Six strictly correlated electrons in a harmonic dot

In the continuous plane, six electrons have the angle-averaged density ρ of oscillator orbitals of unit length. By radial nodes and angular momentum, the occupations are 2 in (0, 0) and 4 in (0, 1). Pairs at distance d repel with w = 1/d − 1/√(d² + 4). V is the least mean repulsion of any plan, a joint distribution of the 6 positions with density ρ.

Bounds on V are rounded outwards (lower ones down, upper ones up), and percentages come from the printed numbers unless stated otherwise.

A first bound uses only ∫r²ρ = 2·1 + 4·2 = 10. As Σ_{i<j} d² = 6Σ|r_i|² − |Σr_i|², the mean d² of the 15 pairs is at most (2/5)·10 = 4, and since w is falling and convex in d², V is at least 15 times w at that d²: V ≥ 2.19.

Upper bounds. The mean number N(r) within r is 1, 2, … at r = 0.663, 0.926, 1.15, 1.39, 1.69. Cut ρ into 2400 thin annuli of equal weight, deal them into 400 equally likely configurations, optimize each one's angles and rotate it at random. Placing electrons at N(r) = t, 1 + t, 2 + t, … for 0 < t < 1 gives V ≤ 3.4712, the zigzag t, 2 − t, 2 + t, 4 − t, 4 + t, … gives 3.4260, and annealing the deal gives 3.3966 (7 s).

Lower bounds. Suppose w ≥ g = u(r) + u(r′) + Σ_{l≤L} K_l(r, r′) cos lθ at all radii and mutual angles θ, where each kernel K_l is positive semidefinite. Summed over all pairs and self-pairs, its term is a sum of squared multipole moments, which average at least those of ρ (zero for l > 0). So V ≥ 5∫ρu + ½∬ρρK₀ − ½Σ∫ρK_l(r, r). A semidefinite program finds g in 18 radial splines, and interval arithmetic checks it everywhere, lowering it slightly where needed. Gaps to the best plan are relative to its repulsion:
L | unknowns | V ≥ | gap | time | g at r = r′ = 1.2
0 | 171 | 1.9811 | 42% | 4 s | 0.097
1 | 342 | 3.0088 | 11% | 6 s | 0.202 + 0.149 cos θ
2 | 513 | 3.3296 | 2.0% | 7 s | 0.277 + 0.252 cos θ + 0.072 cos 2θ
3 | 684 | 3.3901 | 0.19% | 10 s | 0.317 + 0.312 cos θ + 0.115 cos 2θ + 0.026 cos 3θ
4 | 855 | 3.3902 | 0.19% | 11 s | 0.318 + 0.313 cos θ + 0.115 cos 2θ + 0.026 cos 3θ
Terms of g under 0.0005 in size are left out.

So 3.3902 ≤ V ≤ 3.3966. What follows is uncertified. In the best plan, multipole fluctuations account for 11% of the unrounded gap (l = 0), 13% (l = 1), 10% (l = 2) and 4% (l = 3). The rest is any other l, w − g on the plan's pairs, and discretization.

The bound's derivative approximates the Kantorovich potential v = δV/δρ; a trap −v would balance the repulsion. The last three columns are averages over the best plan, for an electron at r and for the count within r:
r | N(r) | ρ | v − v(2.2) | outward force | distance to nearest neighbour | count's variance
0.31 | 0.20 | 0.69 | 1.70 | 0.42 | 1.2 | 0.16
0.52 | 0.60 | 0.75 | 1.58 | 0.79 | 1.2 | 0.24
0.7 | 1.12 | 0.77 | 1.42 | 1.0 | 1.2 | 0.11
0.85 | 1.68 | 0.76 | 1.26 | 1.1 | 1.2 | 0.75
0.97 | 2.19 | 0.72 | 1.13 | 1.2 | 1.2 | 0.87
1.1 | 2.77 | 0.65 | 0.975 | 1.2 | 1.3 | 0.40
1.2 | 3.21 | 0.59 | 0.858 | 1.2 | 1.2 | 0.25
1.3 | 3.65 | 0.51 | 0.745 | 1.1 | 1.2 | 0.39
1.5 | 4.42 | 0.37 | 0.532 | 0.99 | 1.3 | 0.64
1.6 | 4.74 | 0.30 | 0.435 | 0.92 | 1.4 | 0.51
1.9 | 5.45 | 0.14 | 0.188 | 0.71 | 1.6 | 0.25
2.2 | 5.80 | 0.054 | 0 | 0.53 | 1.8 | 0.16

How closely the rounded series for g follow w at r = r′ = 1.2:
θ | w | L = 1 | L = 2 | L = 4
15° | 2.698 | 0.346 | 0.583 | 0.738
30° | 1.132 | 0.331 | 0.531 | 0.647
45° | 0.634 | 0.307 | 0.455 | 0.521
60° | 0.405 | 0.277 | 0.367 | 0.391
75° | 0.281 | 0.241 | 0.280 | 0.281
90° | 0.208 | 0.202 | 0.205 | 0.203
105° | 0.163 | 0.163 | 0.149 | 0.156
120° | 0.134 | 0.128 | 0.115 | 0.130
150° | 0.105 | 0.073 | 0.095 | 0.104
180° | 0.097 | 0.053 | 0.097 | 0.094

Each program's dual is a relaxed pair distribution. In any plan 6 + 2⟨Σ_{i<j} cos lθ⟩ is a mean square, but these distributions need to keep it nonnegative only for l ≤ L:
l | L = 1 | L = 2 | L = 4 | plan
1 | 0.3 | 0.6 | 0.5 | 0.6
2 | −20 | 0.7 | 1.0 | 0.6
3 | 20 | −12 | 0.6 | 0.5
4 | 24 | 26 | 2.4 | 1.1
5 | −11 | 6 | 18 | 16
6 | −2.7 | 12 | 8 | 12

Some of the plan's configurations, as radii and angles from the outermost, with their repulsion before rounding:
1.6 at 0°, 1.3 at 73°, 1.3 at 288°, 1.1 at 144°, 1.1 at 216°, 0.22 at 7°: repulsion 3.62
2.0 at 0°, 1.3 at 73°, 1.2 at 289°, 1.0 at 218°, 0.99 at 144°, 0.38 at 5°: repulsion 3.48
1.8 at 0°, 1.8 at 85°, 1.1 at 222°, 0.93 at 295°, 0.92 at 150°, 0.48 at 42°: repulsion 3.41
2.3 at 0°, 1.6 at 127°, 1.4 at 245°, 0.87 at 57°, 0.74 at 318°, 0.56 at 180°: repulsion 3.22
1.9 at 0°, 1.7 at 128°, 1.4 at 246°, 0.85 at 63°, 0.65 at 314°, 0.63 at 179°: repulsion 3.29